The ground-state spin of spins 1 on a triangulated polyhedron with 11 vertices

All 11 sites have spin s = 1. H = Σ J Sᵢ·Sⱼ over 27 bonds:
J = 2 on 1–3, 1–11, 2–3, 2–11, 3–4, 3–5, 3–6, 3–9, 4–8, 5–8, 6–8, 6–11, 7–8, 7–11, 8–9, 8–10, 9–11, 10–11
J = 1 on 1–2, 1–9, 2–6, 4–5, 4–9, 5–6, 6–7, 7–10, 9–10
Without diagonalizing, which total spin from 0 to 11 has the least energy E(S)? M is the total Sᶻ.

Bounds are rounded outwards (lower ones down, upper ones up). Differences and the percentage come from the printed bounds.

Lieb–Mattis fails on the loop 1–2–3–1, with its 3 antiferromagnetic bonds. A best collinear state turns 3, 8, 11 down and frustrates 9 bonds, for an energy −45 + 2×9 = −27 and |M| = 5.

S(A) sums the spins on the sites A, and a ⊗ b → c gives the sizes of two spins and of their sum. In a coupled state Sᵢ acts as gᵢS(A) (projection theorem), with g = 1 at first. Joining A to B adds the energy K times the product S(A)·S(B), where K = Σ J gᵢgⱼ over the bonds between them:
  Align S(1,2,6,7,9,10) to 6: g = 1/6, inner bonds 6×1×1 = 6.
  Align S(3,8) to 2: g = 1/2.
  Align S(4,5) to 2: g = 1/2, inner bonds 1×1 = 1.
  S(1,2,6,7,9,10) with S₁₁, 6 ⊗ 1 → 5: product (30 − 42 − 2)/2 = −7, K = 6×2×(1/6) = 2, energy −14; g scales by (42 − 7)/30 = 7/6 and −1/6.
  S(1,2,6,7,9,10,11) with S(4,5), 5 ⊗ 2 → 7: product (56 − 30 − 6)/2 = 10, K = 2×1×(7/36)×(1/2) = 7/36, energy 35/18; g scales by (30 + 10)/56 = 5/7 and 2/7.
  S(1,2,4,5,6,7,9,10,11) with S(3,8), 7 ⊗ 2 → 5: product (30 − 56 − 6)/2 = −16, K = 8×2×(5/36)×(1/2) + 4×2×(1/7)×(1/2) = 106/63, energy −1696/63.
So min E ≤ 6 + 1 − 14 + 35/18 − 1696/63 = −1343/42, with S = 5. A matrix-product state certifies E(5) ≤ −32.777. Any sector with a lower bound above that is out.

Split H − 10.9M into solvable pieces and their symmetry images, whose minima add up to a lower bound. M′ is a piece's own M:
  0.4 S₁·S₂ − 0.8M′ is least at 1 ⊗ 1 → 1: 0.4×(−1) − 0.8×1 = −1.2; likewise S₄·S₅ and S₇·S₁₀
  0.7 S₃·S(1,2,4,5) − 2.7M′ is least at 1 ⊗ 4 → 3: 0.7×(−5) − 2.7×3 = −11.6; likewise S₈·S(4,5,7,10) and S₁₁·S(1,2,7,10)
  0.15 S(1,2,3)² − 0.6M′ is least at spin 1: 0.15×2 − 0.6×1 = −0.3; likewise S(1,2,11)², S(3,4,5)², S(4,5,8)², S(7,8,10)² and S(7,10,11)²
  0.25 S(1,3,9)² − M′ is least at spin 1: 0.25×2 − 1×1 = −0.5 [12 images]
  0.5 S(3,8)·S(4,5,6,9) − 1.5M′ is least at 2 ⊗ 4 → 2: 0.5×(−10) − 1.5×2 = −8; likewise S(3,11)·S(1,2,6,9) and S(8,11)·S(6,7,9,10)
Bonds in several pieces get their full J: 0.4 + 2×0.3 = 1 on 1–2; 0.7 + 2×0.5 + 0.3 = 2 on 1–3; 2×0.5 = 1 on 1–9; 4×0.5 = 2 on 3–6 (and bonds equivalent by symmetry). The pieces' fields total 2×2.7 + 1.5 + 2×1 + 0.8 + 2×0.6 = 10.9 on 1, 2, 4, 5, 7, 10; 2.7 + 2×1.5 + 4×1 + 2×0.6 = 10.9 on 3, 8, 11; 3×1.5 + 6×1 = 10.5 on 6, 9. The field missing on single spins costs at most 2×0.4×1 = 0.8. Subtract the squares' s(s+1) terms, 23.4. The sum is −3×1.2 − 3×11.6 − 6×0.3 − 12×0.5 − 3×8 − 0.8 − 23.4 = −94.4, so at M = S, E(S) ≥ −94.4 + 10.9S. That reaches −32.777 at S ≈ 5.65, and excludes S ≥ 6.

A moment bound minimizes ⟨H⟩ requiring only ⟨O†O⟩ ≥ 0 for spin polynomials O of a given degree (at degree 3, scalars and vectors on connected sites), and that S² acts as S(S+1) in the moments used. Optimality adds two facts about a sector's lowest state: ⟨[H, Sᵢ·Sⱼ×Sₖ]⟩ = 0, and ⟨[O, [H, O]]⟩ ≥ 0 for O = Σ c Sᵢ·Sⱼ. Certified bounds on E(S) (costs are for S = 5), with a dash where one wasn't run:
S | multiplets | degree 1 (10 moments, <0.1 s) ≥ | degree 2 (181, 0.1 s) ≥ | + optimality (181, 0.3 s) ≥ | + degree 3 (1699, 6 s) ≥ | trial ≤
0 | 1585 | −40.778 | −28.397 | – | – | –
1 | 4213 | −45.431 | −30.313 | – | – | –
2 | 5500 | −48.226 | −31.749 | – | – | –
3 | 5313 | −50.450 | −32.668 | – | – | −32.220
4 | 4125 | −52.141 | −33.040 | −33.024 | −32.737 | −32.717
5 | 2640 | −53.295 | −32.821 | −32.810 | −32.779 | −32.777
6 | 1397 | −53.903 | −23.890 | −23.845 | −23.644 | −23.634
The spins not listed are already excluded.

Degree 1 removes none; degree 2 removes S = 0 to 3; optimality removes none; degree 3 removes S = 4. E(5) is enclosed to 0.002 (0.0061% of 32.777). So the ground state has S = 5, as the collinear state suggests. The lowest level of another spin lies between −32.737 + 32.777 = 0.04 and −32.717 + 32.779 = 0.062 higher.

Uncertified mean ⟨Sᶻᵢ⟩ at M = S = 5 in the last relaxation (trial state in brackets): 0.94 (0.94) on {1,2,4,5,7,10}, −0.81 (−0.81) on {3,8,11}, 0.90 (0.90) on {6,9}. Over all sites they add up to M, apart from rounding.